Boundary terms in a cluster bound for the Kondo lattice model on a chain with triangles, four-rings and three sites per cell at n = 1

Spin-½ electrons move on an infinite one-dimensional lattice with sites A, B and C in each cell. Each site i also has a localized spin ½, labelled i′. Each cell's bonds, with the far end's cell offset in brackets, are of four types:
  α: A–B
  β: B–C, A–C(1)
  γ: A–B(1)
  δ: B–A(1)
Coordination numbers are 4 for A and B, and 2 for C.

  H = −Σ_bonds t T_ij + Σ_sites J_K S_i·S_i′,

with T_ij = Σ_σ (c†_iσ c_jσ + h.c.), n_i = n_i↑ + n_i↓ and S_i the spin at i. Here t = 1 and J_K = 3. There is n = 1 electron per site, and e is the ground-state energy per site.

Take the clusters I = A0 B0 B1 C1 and II = A0 B0 A1 B1, with sites numbered 1 to 4 in that order. Sites are named by position, so B1 is site B of cell 1. Which equalities between the means of equivalent operators raise their lower bound on e most, starting from equal weights?

Bounds are rounded outwards (lower ones down, upper ones up). Gaps and percentages come from the printed numbers.

Averaging a ground state over the lattice's symmetries keeps its energy and gives equivalent terms equal means. The equivalent sites are A ~ B. So if a cluster operator h has the same total coefficient, for each type of term, as one cell of H − μ Σ n_i, then 3e − 3μ = ⟨h⟩, which is at least the lowest level λ of h over all sectors of particle number and Sᶻ. Each bound has its own best μ, and a cluster's means refer to a mixture of the lowest states of h with the right density. Cluster I has the bonds α 12, β 14 34, γ 13. Cluster II has the bonds α 12 34, γ 14, δ 23. Equal weights on all their symmetric copies give
  h on I = −0.5 T_12 − (T_14 + T_34) − (2/3) T_13 + 1.2(S_1·S_1′ + S_2·S_2′ + S_3·S_3′) + 3 S_4·S_4′ − μ[0.4(n_1 + n_2 + n_3) + n_4],
  h on II = −0.25(T_12 + T_34) − (1/3) T_14 − T_23 + 0.6(S_1·S_1′ + S_2·S_2′ + S_3·S_3′ + S_4·S_4′) − μ[0.2(n_1 + n_2 + n_3 + n_4)],
and, adding the two λ, e ≥ −3.0588 at μ ≈ −0.28. The largest sector has 346 states. Some of the means that should agree are (uncertified)
  S_1·S_1′ in I −0.537, S_2·S_2′ in I −0.685, S_3·S_3′ in I −0.587, S_1·S_1′ in II −0.635, S_2·S_2′ in II −0.180;
  T_12 in I 0.578, T_12 in II 0.234;
  T_14 in I 0.623, T_34 in I 0.652;
  T_13 in I 0.676, T_14 in II 0.780;
  n_1 in I 0.993, n_2 in I 1.011, n_3 in I 0.996, n_1 in II 1.000, n_2 in II 1.000.

Upper bounds come from trial states. Uncorrelated sites, filled at random so as to minimize just the on-site terms, have energy −2.25. A Fermi sea among frozen local spins (hardly any net spin) gives e ≤ −1.7040. Matrix-product states of bond dimension 16, 40 and 100 give e ≤ −2.5776, −2.6126 and −2.6192. A gap is the distance from a lower bound to −2.6192, relative to the energy −2.25 + 2.6192 = 0.3692 gained over the uncorrelated sites.

If operators F and G are equivalent in the lattice, a multiple of F − G may be added to h, and the best one forces ⟨F⟩ = ⟨G⟩. Below, operators are averaged over the permutations generated by (1 4)(2 3) in II. We write d_i = n_i↑ n_i↓, X_ij = Σ_σ (c†_iσ c_jσ + h.c.) n_i,−σ, Y_ij = Σ_σ (c†_iσ c_jσ + h.c.)(n_i,−σ − n_j,−σ)² and S_ij = ½ c†_i σ c_j + h.c. (σ being the Pauli matrices). For the five types of operator whose means disagree most, among simple ones on up to three orbitals, imposing just the most violated relation gives
  n_1 S_2·S_2′ in II − n_1 S_2·S_2′ in I, with mean 0.506: e ≥ −2.9607;
  S_2·S_2′ in II − S_2·S_2′ in I, with mean 0.505: e ≥ −2.9497;
  n_1 S_3·S_3′ in II − n_3 S_2·S_2′ in I, with mean 0.504: e ≥ −2.9622;
  Y_12 in I − Y_12 in II, with mean 0.369: e ≥ −3.0427;
  T_12 in I − T_12 in II, with mean 0.344: e ≥ −3.0486.
Each step below makes such trials and keeps the best, reoptimizing all coefficients. An arrow is a translation, and ~ another symmetry.
step | F | G | their sites | ⟨F⟩, ⟨G⟩ before | both after | lower bound | its rise as a share of the starting gap
1 | S_2·S_2′ in II | S_2·S_2′ in I | B0 → B0 | −0.180, −0.685 | −0.433 | −2.9497 | 25%
2 | T_12 in I | T_12 in II | A0 B0 → A0 B0 | 1.249, 0.244 | 0.451 | −2.8899 | 14%
3 | S_2·S_2′ in I | S_1·S_1′ in II | B0 ~ A0 | −0.448, −0.618 | −0.511 | −2.8796 | 2.3%
4 | Y_14 in II | Y_13 in I | A0 B1 → A0 B1 | 0.972, 0.613 | 0.807 | −2.8702 | 2.1%
5 | S_2′·S_24 in II | S_2′·S_23 in I | B0 B1 → B0 B1 | 0.274, 0.046 | 0.199 | −2.8640 | 1.4%
6 | S_1′·S_13 in II | S_3′·S_23 in I | A0 A1 ~ B1 B0 | 0.154, −0.025 | 0.110 | −2.8541 | 2.3%
7 | n_2 S_3·S_3′ in I | n_2 S_4·S_4′ in II | B0 B1 → B0 B1 | −0.474, −0.564 | −0.541 | −2.8521 | 0.5%
8 | S_3′·S_13 in I | S_1′·S_14 in II | B1 A0 ~ A0 B1 | 0.057, −0.046 | 0.018 | −2.8494 | 0.6%
9 | S_2′·S_12 in I | S_1′·S_12 in I | B0 A0 ~ A0 B0 | 0.033, −0.073 | −0.016 | −2.8488 | 0.1%
10 | n_1 T_24 in II | n_1 T_23 in I | A0 B0 B1 → A0 B0 B1 | −0.057, −0.156 | −0.093 | −2.8480 | 0.2%
11 | n_1 n_3 in II | n_2 n_3 in I | A0 A1 ~ B0 B1 | 1.001, 0.927 | 0.956 | −2.8475 | 0.1%
12 | S_1′·S_13 in I | S_1′·S_14 in II | A0 B1 → A0 B1 | 0.088, 0.010 | 0.037 | −2.8453 | 0.5%
13 | n_2 in I | n_1 in I | B0 ~ A0 | 1.031, 0.967 | 0.988 | −2.8432 | 0.5%
14 | X_23 in I | X_24 in II | B0 B1 → B0 B1 | 0.124, 0.077 | 0.080 | −2.8425 | 0.2%
15 | n_2 d_1 in II | n_1 d_2 in I | B0 A0 ~ A0 B0 | 0.100, 0.064 | 0.097 | −2.8421 | 0.1%

Steps 4, 5, 6, 7, 8, 9, 10, 11, 12, 14 and 15 bring in operators that h did not contain. Rounded to three decimals, the final certificate, at μ = −0.006, adds to h
  1.626(S_2·S_2′ in II − S_2·S_2′ in I) + 0.364(T_12 in I − T_12 in II) + 0.559(S_2·S_2′ in I − S_1·S_1′ in II) + 0.059(Y_14 in II − Y_13 in I) + 0.471(S_2′·S_24 in II − S_2′·S_23 in I) + 0.319(S_1′·S_13 in II − S_3′·S_23 in I) − 0.022(n_2 S_3·S_3′ in I − n_2 S_4·S_4′ in II) + 0.283(S_3′·S_13 in I − S_1′·S_14 in II) − 0.025(S_2′·S_12 in I − S_1′·S_12 in I) + 0.136(n_1 T_24 in II − n_1 T_23 in I) + 0.29(n_1 n_3 in II − n_2 n_3 in I) + 0.298(S_1′·S_13 in I − S_1′·S_14 in II) + 0.314(n_2 in I − n_1 in I) + 0.137(X_23 in I − X_24 in II) + 0.073(n_2 d_1 in II − n_1 d_2 in I).
With 0, 1, 2, … electrons the lowest levels are about 0.00, −3.22, −4.90, −5.366, −5.366, −5.367, −4.79, −4.07, −1.28 on I; 0.00, −2.03, −3.02, −3.142, −3.142, −3.142, −2.47, −1.13, 1.32 on II. The proved minima give e ≥ [−5.3671 − 3.1424 − 0.006 × 3]/3 = −2.8425. A separate certificate, not shown, has less rounded coefficients, and its own minima over all particle numbers give −2.8421.

Optimizing the weights of H's terms imposes 11 relations and gives −2.8539. Whole families (on any orbitals, primed or not), with P_ij = c†_i↑ c†_i↓ c_j↓ c_j↑ + h.c. and R_kij = c†_k↑ c†_k↓ (c_i↓ c_j↑ + c_j↓ c_i↑) + h.c., add to that:
family | more relations | lower bound | share of that gap closed
+ S_k·S_ij | 17 | −2.8417 | 5.2%
+ d_k S_i·S_j | 44 | −2.8459 | 3.4%
+ n_k S_i·S_j | 44 | −2.8461 | 3.3%
+ S_i·S_j | 17 | −2.8479 | 2.6%
+ X_ij | 9 | −2.8502 | 1.6%
+ d_k T_ij | 4 | −2.8511 | 1.2%
+ n_i d_j | 9 | −2.8513 | 1.1%
+ Y_ij | 4 | −2.8519 | 0.9%
+ R_kij | 4 | −2.8521 | 0.8%
+ n_k T_ij | 4 | −2.8522 | 0.7%
+ n_i n_j | 4 | −2.8528 | 0.5%
+ P_ij | 4 | −2.8529 | 0.4%
+ T_ij | 1 | −2.8530 | 0.4%
+ d_i | 4 | −2.8533 | 0.3%
+ d_i d_j | 4 | −2.8536 | 0.1%
+ n_k n_i n_j | 1 | −2.8537 | 0.1%
+ the families on up to two orbitals together | 56 | −2.8420 | 5.1%
The first eight families' largest mismatches at the optimized weights are S_2′·S_24 in II 0.279 against S_2′·S_23 in I 0.155; d_2 S_1·S_1′ in I 0.001 against d_1 S_2·S_2′ in I −0.053; n_3 S_1′·S_3′ in I −0.253 against n_1 S_1′·S_4′ in II −0.340; S_1′·S_3 in II −0.032 against S_2·S_3′ in I −0.101; X_13 in II 0.071 against X_32 in I −0.063; d_2 T_14 in II 0.085 against d_2 T_13 in I 0.029; n_2 d_1 in I 0.098 against n_1 d_2 in I 0.011; Y_13 in II −0.003 against Y_23 in I −0.100.

The gap 0.2228 of the bound −2.8420 splits among the terms of H by the difference of their uncertified means:
term | coefficient per site | mean in the bound | in the best trial state | part of the gap
S_i·S_i′ on A and B | 2 | −0.5284 | −0.6116 | −0.166
S_i·S_i′ on C | 1 | −0.6320 | −0.6740 | −0.042
T_ij on α bonds | −1/3 | 0.3983 | 0.4184 | −0.007
T_ij on β bonds | −2/3 | 0.5570 | 0.4503 | 0.071
T_ij on γ bonds | −1/3 | 0.8795 | 0.4188 | 0.154
T_ij on δ bonds | −1/3 | 1.0676 | 0.4283 | 0.213

Result: −2.8417 ≤ e ≤ −2.6192, a gap of 60%. The lower bound comes from adding the family S_k·S_ij, by a separate certificate that is not shown.